A correlation in the attractive lattice gas on the checkerboard lattice

The infinite checkerboard lattice has sites A and B in each cell (x,y). The bonds are A–A(1,0), A–B, A–B(1,0), A–B(0,−1), A–B(1,−1), B–B(0,1) and their translates, where a bare letter means cell 0. Each site holds n = 0 or 1 particles. The Boltzmann weight has a factor (4/3)^(nᵢnⱼ) for each bond and (1/2)^nᵢ for each site. Bound ⟨nᵢnⱼ⟩ on sites A and B(0,−1), averaged over the lattice's symmetries, in any periodic Gibbs state.

Bounds are rounded outwards (lower ones down, upper ones up), and the gaps between them come from the printed numbers.

Averaging over lattice symmetries keeps a state Gibbs. In a Gibbs state any finite set of free sites has Boltzmann probabilities given its boundary (the Dobrushin–Lanford–Ruelle equations), but the boundary's distribution is unknown. So any quantity's average lies between its least and greatest conditional mean, and terms that average to zero by symmetry may be added to it first. The tables give these conditional means, with one boundary state for each distinct row of means, and in each ⟨X⟩ is the wanted average.

Let site 0 = A be free, with the boundary 1 = A(1,0), 2 = A(−1,0), 3 = B, 4 = B(1,0), 5 = B(0,−1), 6 = B(1,−1). Take X = (n₀n₃ + n₀n₄ + n₀n₅ + n₀n₆)/4, Y = n₀, V = (n₃ + n₄ + n₅ + n₆)/4 and W = (n₁ + n₂)/2. By symmetry ⟨Y⟩ = ⟨V⟩ and ⟨W⟩ = ⟨V⟩.
boundary | odds 0:1 | X | Y | V | W | X + (4/3)(Y − V) − (6/23)(W − V) | X + (21/17)(Y − V) − (13/49)(W − V)
000000 | 2:1 | 0 | 1/3 | 0 | 0 | 0.444 | 0.412
000001 | 3:2 | 1/10 | 2/5 | 1/4 | 0 | 0.365 | 0.352
000011 | 9:8 | 4/17 | 8/17 | 1/2 | 0 | 0.327 | 0.332
000111 | 27:32 | 24/59 | 32/59 | 3/4 | 0 | 2651/8142 | 0.349
001111 | 81:128 | 128/209 | 128/209 | 1 | 0 | 0.357 | 0.399
010000 | 3:2 | 0 | 2/5 | 0 | 1/2 | 0.403 | 0.361
010001 | 9:8 | 2/17 | 8/17 | 1/4 | 1/2 | 0.347 | 0.324
010011 | 27:32 | 16/59 | 32/59 | 1/2 | 1/2 | 0.328 | 0.324
010111 | 81:128 | 96/209 | 128/209 | 3/4 | 1/2 | 0.341 | 0.356
011111 | 243:512 | 512/755 | 512/755 | 1 | 1/2 | 0.379 | 0.41321
110000 | 9:8 | 0 | 8/17 | 0 | 1 | 0.367 | 0.316
110001 | 27:32 | 8/59 | 32/59 | 1/4 | 1 | 0.330 | 0.298
110011 | 81:128 | 64/209 | 128/209 | 1/2 | 1 | 0.326 | 0.312
110111 | 243:512 | 384/755 | 512/755 | 3/4 | 1 | 0.348 | 0.354
111111 | 729:2048 | 0.73749 | 0.73749 | 1 | 1 | 0.387 | 0.413
X + (4/3)(Y − V) − (6/23)(W − V) is least at 000111, so ⟨X⟩ ≥ 2651/8142. X + (21/17)(Y − V) − (13/49)(W − V) is greatest at 011111, so ⟨X⟩ ≤ 0.4133.

Using every such identity gives a linear program for the boundary states' probabilities. Each row below adds one set of free sites, which replaces any that it contains. Gaps are relative to |⟨nᵢnⱼ⟩|, which is 0.345 at the last row's midpoint.
region added | unknowns | ⟨nᵢnⱼ⟩ ≥ | ⟨nᵢnⱼ⟩ ≤ | gap | time
each single site | 24 | 0.326 | 0.366 | 12% | 0.02 s
B(0,−1), A | 136 | 0.3421 | 0.3481 | 1.7% | 0.06 s
A, A(1,0) | 220 | 0.3422 | 0.3481 | 1.7% | 0.1 s
A, B, A(0,1) | 356 | 0.3423 | 0.3481 | 1.7% | 0.2 s
B(1,−1), A, A(1,0) | 816 | 0.3429 | 0.3481 | 1.5% | 2 s
A, B, B(1,0), A(0,1) | 587 | 0.3429 | 0.3481 | 1.5% | 0.6 s
A, B, A(1,0), B(1,0), A(0,1) | 1,024 | 0.34436 | 0.34526 | 0.26% | 8 s
A, B, A(1,0), B(1,0), A(0,1), A(1,1) | 1,056 | 0.34438 | 0.34526 | 0.26% | 5 s
A, B, B(1,0), A(0,1), B(0,1), B(1,1), A(0,2) | 288 | 0.34438 | 0.34526 | 0.26% | 0.9 s

In row 4, the range is [0.1526, 0.5190] from one region and its own symmetries alone, [0.3375, 0.3573] with identities between single sites and [0.3420, 0.3487] with those between pairs. The largest shifts, in total variation, that each neighbour alone can cause in a site's distribution sum to as much as 6×72/1003 ≈ 0.431, so Dobrushin's criterion proves the Gibbs state unique. With the weight (4/3)^(nᵢnⱼ) changed to w^(nᵢnⱼ), row 4 gives [0.1529, 0.1535] at w = 11/10, [0.2143, 0.2170] at w = 6/5, [0.7602, 0.7644] at w = 5/3 and [0.9825, 0.9827] at w = 5/2.